Combining N-representability conditions on a budget: 6 electrons in 6 orbitals of triplet ethyl formate with its C1–C2–O3–C4 dihedral at 120°

Triplet ethyl formate (C₃H₆O₂, SMILES CCOC=O, with its heavy atoms numbered from the left), turned about its C2–O3 bond so that the dihedral C1–C2–O3–C4 is 120° (from 57°). Bond lengths in Å: C2–O3 1.41; C2–H9 1.10. We keep 6 electrons in 6 atom-centred combinations of ROHF/6-31G orbitals of the triplet, and freeze the other 34. They are 1 = sp(C2→O3), 2 = sp(O3→C2), 3 = sp(C2→H9), 4 = s(H9), 5 = p(O5), 6 = sp(C4).

H = Σ h_pq E_pq + ½ Σ (pq|rs)(E_pq E_rs − δ_qr E_ps), where E_pq = a_p†a_q + b_p†b_q, and a and b annihilate up and down electrons. Our bounds are for this finite model, defined by these rounded integrals, with h_pq = h_qp, (pq|rs) = (qp|rs) = (rs|pq) and all others zero. Repulsion integrals under 3 were replaced by their mean field. All energies are in millihartree.
h11 = −2378, h22 = −2707, h33 = −2374, h44 = −1966, h55 = −1896, h66 = −1803, h12 = −518, h13 = −196, h14 = −40, h15 = −3, h16 = −1, h23 = −51, h24 = −22, h25 = 23, h26 = −24, h34 = −422, h35 = 11, h36 = 4, h45 = −25, h46 = −14, h56 = −35
(11|11) = 757, (11|22) = 524, (11|33) = 647, (11|44) = 372, (11|55) = 203, (11|66) = 246, (22|22) = 1045, (22|33) = 391, (22|44) = 268, (22|55) = 231, (22|66) = 338, (33|33) = 805, (33|44) = 492, (33|55) = 204, (33|66) = 229, (44|44) = 818, (44|55) = 229, (44|66) = 225, (55|55) = 772, (55|66) = 360, (66|66) = 567
(12|12) = 15, (13|13) = 67, (14|14) = 6, (23|23) = 3, (26|26) = 7, (34|34) = 14, (56|56) = 5
(11|12) = 26, (11|13) = 26, (11|14) = 17, (11|16) = −10, (11|23) = 3, (11|34) = −19, (11|35) = −3, (11|56) = 4, (22|12) = 8, (22|13) = 32, (22|14) = 14, (22|15) = −4, (22|16) = −7, (22|23) = −21, (22|24) = −4, (22|26) = −3, (22|34) = −9, (22|36) = 4, (22|45) = −3, (22|46) = −5, (22|56) = 9, (33|13) = 22, (33|14) = 5, (33|16) = −7, (33|23) = 10, (33|34) = 3, (33|35) = −3, (33|46) = −3, (33|56) = 3, (44|13) = 17, (44|14) = −21, (44|23) = 6, (44|34) = 26, (44|46) = −7, (55|12) = 3, (55|13) = 17, (55|34) = 4, (55|45) = −8, (55|46) = 3, (55|56) = −4, (66|12) = 3, (66|13) = 20, (66|14) = 5, (66|15) = −3, (66|23) = −3, (66|26) = −5, (66|34) = 3
(12|13) = 8, (13|14) = −4, (13|23) = −3, (13|34) = 5

What is the best lower bound on the energy E of the lowest triplet that we can find, if the conditions that we add to P, Q and G may cost 1500 in all? The variational 2-RDM (two-electron reduced density matrix) lower bound, or bootstrap, is a semidefinite program. Its unknowns are the one- and two-body moments (expectation values), and it minimizes ⟨H⟩ under conditions that the true state meets. The moments that it finds, the minimizer, need not be those of any state. They can be taken real, and averaged over spin rotations. For an open shell, averaging over rotations makes the program smaller but the bound weaker. We start with the sum rules ⟨N⟩ = 6, ⟨E_pq N⟩ = 6⟨E_pq⟩ and ⟨S²⟩ = 2, and with ⟨O†O⟩ ≥ 0 for every O that removes two electrons (the P condition), adds two (Q) or moves one (G).

For orbital 1, say, α1 = a1†a1, β1 = b1†b1, α1′ = 1 − α1, S1 is its spin, and s1 projects on single occupation. A configuration lists the number of electrons in each orbital. The upper bound comes from a trial state, here the lowest triplet eigenvector, at −9777.036. Its main configurations, with their weights rounded down, are 111111 31.2%, 021111 21.4%, 112011 13.3%, 022011 10.2%, 110211 8.6%, 201111 5.3%. Numbers are computed in floating point unless they are called proved. Proved bounds are rounded outwards. Unproved energies and gains can be off by 1 in their last digit, as we round them so that they add up. Working uses the printed numbers, an expectation value given without working uses the unrounded moments, and a 0 may be a small number rounded.

P, Q and G give −9778.609, which leaves a gap of 1.573. We show a few of the moments, rounded, in units of 10⁻⁴. We mostly pick ones that differ a lot from the trial state's, or that a test below depends on.
moment | meaning | trial state | minimizer
S1·S2 | spin correlation of sp(C2→O3) and sp(O3→C2) | −4000 | −4016
S2·S6 | spin correlation of sp(O3→C2) and sp(C4) | 30 | 128
S3·S6 | spin correlation of sp(C2→H9) and sp(C4) | 14 | 67
S4·S5 | spin correlation of s(H9) and p(O5) | −20 | −115
E54 | an electron from s(H9) to p(O5) | 415 | 459
E31² | a pair from sp(C2→O3) to sp(C2→H9) | −72 | −142
E41E32 | electrons from sp(C2→O3) to s(H9) and from sp(O3→C2) to sp(C2→H9) | 89 | 145
Against the trial state, the minimizer changes the terms of H that move no electrons by −2.34. Among the others, it saves most on moving a pair from sp(C2→O3) to sp(C2→H9) (−0.47), then an electron from s(H9) to p(O5) (−0.36), then an electron from p(O5) to sp(C4) (−0.19).

Erdahl's T1 condition is ⟨O†O + OO†⟩ ≥ 0 for any sum O of products of three annihilators. The three-body terms cancel. T2 is like T1, but for products of a creator followed by two annihilators. The negative eigenvalues of the whole T1 matrix, over spin orbitals, add up to −855 in those units, with most weight on products of the orbitals 345 (13%), 126 (9%), 125 (8%) and 346 (8%). Those of T2 add up to −3040, led by 5†34 (4%), 4†45 (3%), 6†12 (3%) and 6†34 (3%).

To find the numbered tests, we scan thousands of simple inequalities at the minimizer, and pick a few that it breaks, favouring short ones with a large estimated gain.

(1) This tests the amplitude for moving an electron from sp(O3→C2) to sp(C2→H9) with the T1 operators u = a1a2b6, v = a1b2a6 and w = a1a3b6, writing (u,v) for ⟨u†v + vu†⟩.
(u,u) = ⟨α1α2β6 + α1′α2′β6′⟩ = ⟨1 − α1 − α2 − β6 + α1α2 + α1β6 + α2β6⟩ = 10000 − 3594 − 6395 − 4994 + 6 + 1824 + 3146 = −7, which is already impossible
(v,v) = ⟨α1β2α6 + α1′β2′α6′⟩ = ⟨1 − α1 − β2 − α6 + α1β2 + α1α6 + β2α6⟩ = 10000 − 3594 − 6395 − 4994 + 2683 + 1768 + 3146 = 2614
(w,w) = ⟨α1α3β6 + α1′α3′β6′⟩ = ⟨1 − α1 − α3 − β6 + α1α3 + α1β6 + α3β6⟩ = 10000 − 3594 − 5513 − 4994 + 1964 + 1824 + 2730 = 2417
(u,v) = ⟨−a2†b6†b2a6⟩ = 85
(u,w) = ⟨−a3†a2 + a3†a2α1 + a3†a2β6⟩ = −115 + (−26) + 33 = −108
(v,w) = ⟨−a3†b6†b2a6⟩ = 45
For O = 20u − v + w, (O,O) = 400(−7) + 2614 + 2417 − 40(85) + 40(−108) − 2(45) = −5579, which is impossible. The trial state gives 3798.

(2) X = α1 + α2 + α3 + α4 + β6 − 2 takes integer values, so X(X − 1) ≥ 0.
⟨½X(X − 1)⟩ = ⟨3 − 2 α1 − 2 α2 − 2 α3 − 2 α4 − 2 β6 + α1α2 + α1α3 + α1α4 + α1β6 + α2α3 + α2α4 + α2β6 + α3α4 + α3β6 + α4β6⟩ = 30000 − 2(3594) − 2(6395) − 2(5513) − 2(4494) − 2(4994) + 6 + 1964 + 1625 + 1824 + 3537 + 2860 + 3146 + 17 + 2730 + 2247 = −24, which is impossible. The trial state gives 4.7. Mixing in 24/28.7 ≈ 84% of the trial state would repair it, so alone it can close at most that much of the gap.

(3) This tests the amplitude for moving an electron from sp(O3→C2) to sp(C4) with the T1 operators u = a1a2b6, v = a3a4b6 and w = a1a6b6.
(u,u) = ⟨α1α2β6 + α1′α2′β6′⟩ = ⟨1 − α1 − α2 − β6 + α1α2 + α1β6 + α2β6⟩ = 10000 − 3594 − 6395 − 4994 + 6 + 1824 + 3146 = −7, which is already impossible
(v,v) = ⟨α3α4β6 + α3′α4′β6′⟩ = ⟨1 − α3 − α4 − β6 + α3α4 + α3β6 + α4β6⟩ = 10000 − 5513 − 4494 − 4994 + 17 + 2730 + 2247 = −7, which is already impossible
(w,w) = ⟨α1α6β6 + α1′α6′β6′⟩ = ⟨1 − α1 − α6 − β6 + α1α6 + α1β6 + α6β6⟩ = 10000 − 3594 − 4994 − 4994 + 1768 + 1824 + 16 = 26
(u,v) = ⟨a3†a4†a2a1⟩ = −2
(u,w) = ⟨−a6†a2 + a6†a2α1 + a6†a2β6⟩ = −149 + (−12) + 150 = −11
(v,w) = ⟨a1†a6†a4a3⟩ = −1
For O = 3u + 2v + w, (O,O) = 9(−7) + 4(−7) + 26 + 12(−2) + 6(−11) + 4(−1) = −159, which is impossible. The trial state gives 63. So alone it can close at most 159/222 ≈ 72% of the gap.

(4) X = α1 + α2 + β6 − 1 takes integer values, so X(X − 1) ≥ 0.
⟨½X(X − 1)⟩ = ⟨1 − α1 − α2 − β6 + α1α2 + α1β6 + α2β6⟩ = 10000 − 3594 − 6395 − 4994 + 6 + 1824 + 3146 = −7, which is impossible. The trial state gives 7.7.

T2′ extends T2 by letting each of its two squares add its own single annihilators, on any of the same orbitals, to O. Braces limit O to some orbitals. Three sets in braces give the orbitals for each of O's three factors. Doublet or quartet limits O to that spin. We can ask that a few orbitals have a positive reduced density matrix, with only the electron numbers and spins that the other orbitals can complete. Its higher moments are new unknowns, shared with any other condition on those orbitals.
A condition's cost is its number of Lagrange multipliers: one for an equation or inequality, and r(r + 1)/2 for each spin block with r rows, which makes 2034 for P, Q and G. Its least eigenvalue is that of its matrix at the current minimizer, in the moments' units, with a row for each distinct product of operators. Its gain is the rise in the bound when we add it and solve again. A density matrix has a row for each allowed state. Higher moments are chosen to make the least eigenvalue as large as possible, even where kept conditions share them.
These are the candidates, each tried on its own. Some come from the tests. The others are of types drawn at random, with any orbitals picked from many choices for a large estimated gain, at this minimizer or at the one with another candidate added.
condition | cost | least eigenvalue | gain
(a) (3) alone | 1 | – | 0.039
(b) (2) alone | 1 | – | 0.022
(c) doublet T2 on {1,2,3,5}†{1,6}{2,6} | 406 | −36 | 0.118
(d) T2 on {3,4,6} | 423 | −38 | 0.012
(e) density matrix of {1,2,3,4} | 813 | −0.38 | 0.734
(f) T2′ on {2,4,5,6}†{1,2}{2,6} | 819 | −34 | 0.117
(g) T2 on {1,2,4}†{1,3}{2,4,5} | 837 | −8.1 | 0.345
(h) T2 on {1,2,3,4,5}†{2,6}{1,2,6} | 940 | −37 | 0.185

Do the gains add? We try some pairs.
conditions | cost | sum of their gains | gain together
(a) and (b) | 2 | 0.061 | 0.039
(a) and (e) | 814 | 0.773 | 0.764
(a) and (g) | 838 | 0.384 | 0.391
(a) and (h) | 941 | 0.224 | 0.186
(b) and (e) | 814 | 0.756 | 0.753
(c) and (e) | 1219 | 0.852 | 0.818
(c) and (h) | 1346 | 0.303 | 0.185
(d) and (e) | 1236 | 0.746 | 0.739
(d) and (f) | 1242 | 0.129 | 0.140
(d) and (g) | 1260 | 0.357 | 0.357
(d) and (h) | 1363 | 0.197 | 0.199
(e) and (g) | 1650 | 1.079 | 0.745
Of these pairs, (e) and (g) overlap most, by 0.334. (d) and (f) help each other most, by 0.011.

These are all the combinations that fit the budget and leave no room for another candidate.
conditions | cost | sum of their gains | gain together
(a), (b), (c) and (d) | 831 | 0.191 | 0.143
(a), (b), (c) and (e) | 1221 | 0.913 | 0.829
(a), (b), (c) and (f) | 1227 | 0.296 | 0.138
(a), (b), (c) and (g) | 1245 | 0.524 | 0.457
(a), (b), (c) and (h) | 1348 | 0.364 | 0.189
(a), (b), (d) and (e) | 1238 | 0.807 | 0.765
(a), (b), (d) and (f) | 1244 | 0.190 | 0.140
(a), (b), (d) and (g) | 1262 | 0.418 | 0.392
(a), (b), (d) and (h) | 1365 | 0.258 | 0.199
We keep (a), (b), (c) and (e). Adding up the separate gains would have made the same choice.

The gap is now 0.744. What is still wrong with the minimizer?
moment | meaning | trial state | minimizer
S1·S6 | spin correlation of sp(C2→O3) and sp(C4) | −29 | −103
S2·S6 | spin correlation of sp(O3→C2) and sp(C4) | 30 | 97
S3·S5 | spin correlation of sp(C2→H9) and p(O5) | 22 | 99
E53 | an electron from sp(C2→H9) to p(O5) | 97 | 137
E54 | an electron from s(H9) to p(O5) | 415 | 457
Against the trial state, the minimizer changes the terms of H that move no electrons by −0.48. Among the others, it saves most on moving an electron from s(H9) to p(O5) (−0.35), then an electron from sp(O3→C2) to sp(C4) (−0.27), then an electron from s(H9) to sp(C4) (−0.24).

The negative eigenvalues of T1 add up to −509, led by 345 (13%), 346 (9%), 125 (5%) and 126 (5%). Those of T2 add up to −1840, led by 5†34 (4%), 6†34 (4%), 3†35 (3%) and 4†45 (3%).

(5) This tests the amplitude for moving an electron from sp(C2→H9) to p(O5) with the T1 operators u = a3a4b5, v = a4a5b5 and w = a1a5b5.
(u,u) = ⟨α3α4β5 + α3′α4′β5′⟩ = ⟨1 − α3 − α4 − β5 + α3α4 + α3β5 + α4β5⟩ = −1, which is already impossible
(v,v) = ⟨α4α5β5 + α4′α5′β5′⟩ = ⟨1 − α4 − α5 − β5 + α4α5 + α4β5 + α5β5⟩ = 11
(w,w) = ⟨α1α5β5 + α1′α5′β5′⟩ = ⟨1 − α1 − α5 − β5 + α1α5 + α1β5 + α5β5⟩ = 15
(u,v) = ⟨a5†a3 − a5†a3α4 − a5†a3β5⟩ = 10
(u,w) = ⟨a1†a5†a4a3⟩ = 5
(v,w) = ⟨−a4†a1 + a4†a1α5 + a4†a1β5⟩ = 0
For O = 3u − 2v − w, (O,O) = 9(−1) + 4(11) + 15 − 12(10) − 6(5) + 4(0) = −100, which is impossible. The trial state gives 73.

(6) Let T = S5 + S6, the spin of p(O5) and sp(C4), and R = S − T. They must couple to spin 1, so T·S = ½(S² + T² − R²) is 0 if T² = 0, and otherwise has these ranges: T² = ¾, −½ to 1; T² = 2, −1 to 2. So 2 + 4 T² − 5 T·S ≥ 0.
⟨T²⟩ = ⟨¾ s5 + ¾ s6 + 2 S5·S6⟩ = ¾(9962) + ¾(9962) + 2(2451) = 19845
⟨T·R⟩ = ⟨S1·S5 + S2·S5 + S3·S5 + S4·S5 + S1·S6 + S2·S6 + S3·S6 + S4·S6⟩ = −11 + 8 + 99 + (−69) + (−103) + 97 + 52 + (−21) = 52
With T·S = T² + T·R, ⟨2 + 4 T² − 5 T·S⟩ = ⟨2 − T² − 5 T·R⟩ = 20000 − 19845 − 5(52) = −105, which is impossible. The trial state gives 1.6.

Leaving out each addition in turn would lose 0.000, 0.008, 0.064 and 0.700. So (3) could now be dropped. For comparison, P, Q and G would leave 0.204 with all of T1 at a cost of 2695, or 0.013 with all of T2′ at a cost of 30201.

For the member of the multiplet with Sz = S, which S₊ annihilates, instead of the average over rotations, P, Q and G alone would cost 5772 and leave an energy gap of 0.873.

For the conditions that we kept, the Lagrange multipliers write H as a constant plus terms with nonnegative expectation values (a sum-of-squares certificate, too long to print). Rounding them and the trial state, checking in exact arithmetic and rounding the result outwards proves −9777.781 ≤ E ≤ −9777.036.
Evaluating the certificate in the trial state shows where the remaining gap is, rounded so as to add up: 0.066 in P, 0.078 in Q, 0.372 in G, 0.007 in (2), 0.029 in doublet T2 on {1,2,3,5}†{1,6}{2,6} and 0.192 in the density matrix of {1,2,3,4}. The other condition has under 0.001.